The saturation field of the spin-(3/2, 1) Ising–Heisenberg two-leg ladder with single-ion anisotropy

Each cell n ∈ ℤ has spins aₙ and bₙ of lengths 3/2 and 1 (ħ = 1), and

H = H₀ − h Sᶻ_total, with H₀ = Σₙ [aᶻₙaᶻₙ₊₁ + bᶻₙbᶻₙ₊₁ + 2 aₙ·bₙ + (aᶻₙ)² + (bᶻₙ)²].

Bracket h_sat, the least h at which the polarized state is a ground state.

Upper bounds are rounded up, after adding a tiny safety margin.

The polarized state has ⟨H₀⟩ = 2 × 9/4 + 2 × 1 + 2 × 3/2 = 9.5 per cell. A magnon (one spin lowered by a step) of momentum k costs an eigenvalue of h + T, where the Hermitian matrix T has

T_aa = −7, T_bb = −6, T_ab = √6.

At every k, det(h + T) = (h − 9)(h − 4). The largest root in h is the same at every k (a flat band). Below it a magnon lowers the energy, so h_sat ≥ h₁ = 9.

For each spin let ν = s − Sᶻ and β = S⁺/√(2s). Then, summing the quadratic form over sites, H = const + β†(h + T)β + V, with

V = Σₙ [ν(aₙ)ν(aₙ₊₁) + ν(bₙ)ν(bₙ₊₁) + 2 ν(aₙ)ν(bₙ) + (h − 4) ν(aₙ)(ν(aₙ) − 1)/3 + (h − 4) ν(bₙ)(ν(bₙ) − 1)/2].

At h = 9, with |A|² = A†A, β†(h + T)β = Σₙ [(1/6) |2a⁺ₙ + 3b⁺ₙ|²]. Every part is nonnegative at h₁, so h_sat = h₁ exactly.

For comparison, H is the sum of the translates of

K = aᶻ₁aᶻ₂ + bᶻ₁bᶻ₂ + a₁·b₁ + a₂·b₂ + (1/2) [(aᶻ₁)² + (aᶻ₂)² + (bᶻ₁)² + (bᶻ₂)²] − h[(1/2) (aᶻ₁ + aᶻ₂ + bᶻ₁ + bᶻ₂)],

whose polarized state lies below all its states with 1, 2, 3 and 4 magnons beyond h ≈ 9.00000, 8.533, 7.363 and 6.549 respectively (no larger number needs more than the highest of these), so h_sat ≤ 9.00001.

With coupling g on (aᶻₙ)² + (bᶻₙ)², the cluster b₁…b₃ confirms each h₁ as h_sat to 0.00001:

g | h₁ | reached at
−1 | 6 | every k
0.25 | (43 + √385)/8 ≈ 7.8277 | every k
0.5 | (23 + √97)/4 ≈ 8.2122 | every k
1.5 | (29 + √105)/4 ≈ 9.8117 | every k
2 | 8 + √7 ≈ 10.6458 | every k
3 | (19 + √33)/2 ≈ 12.3723 | every k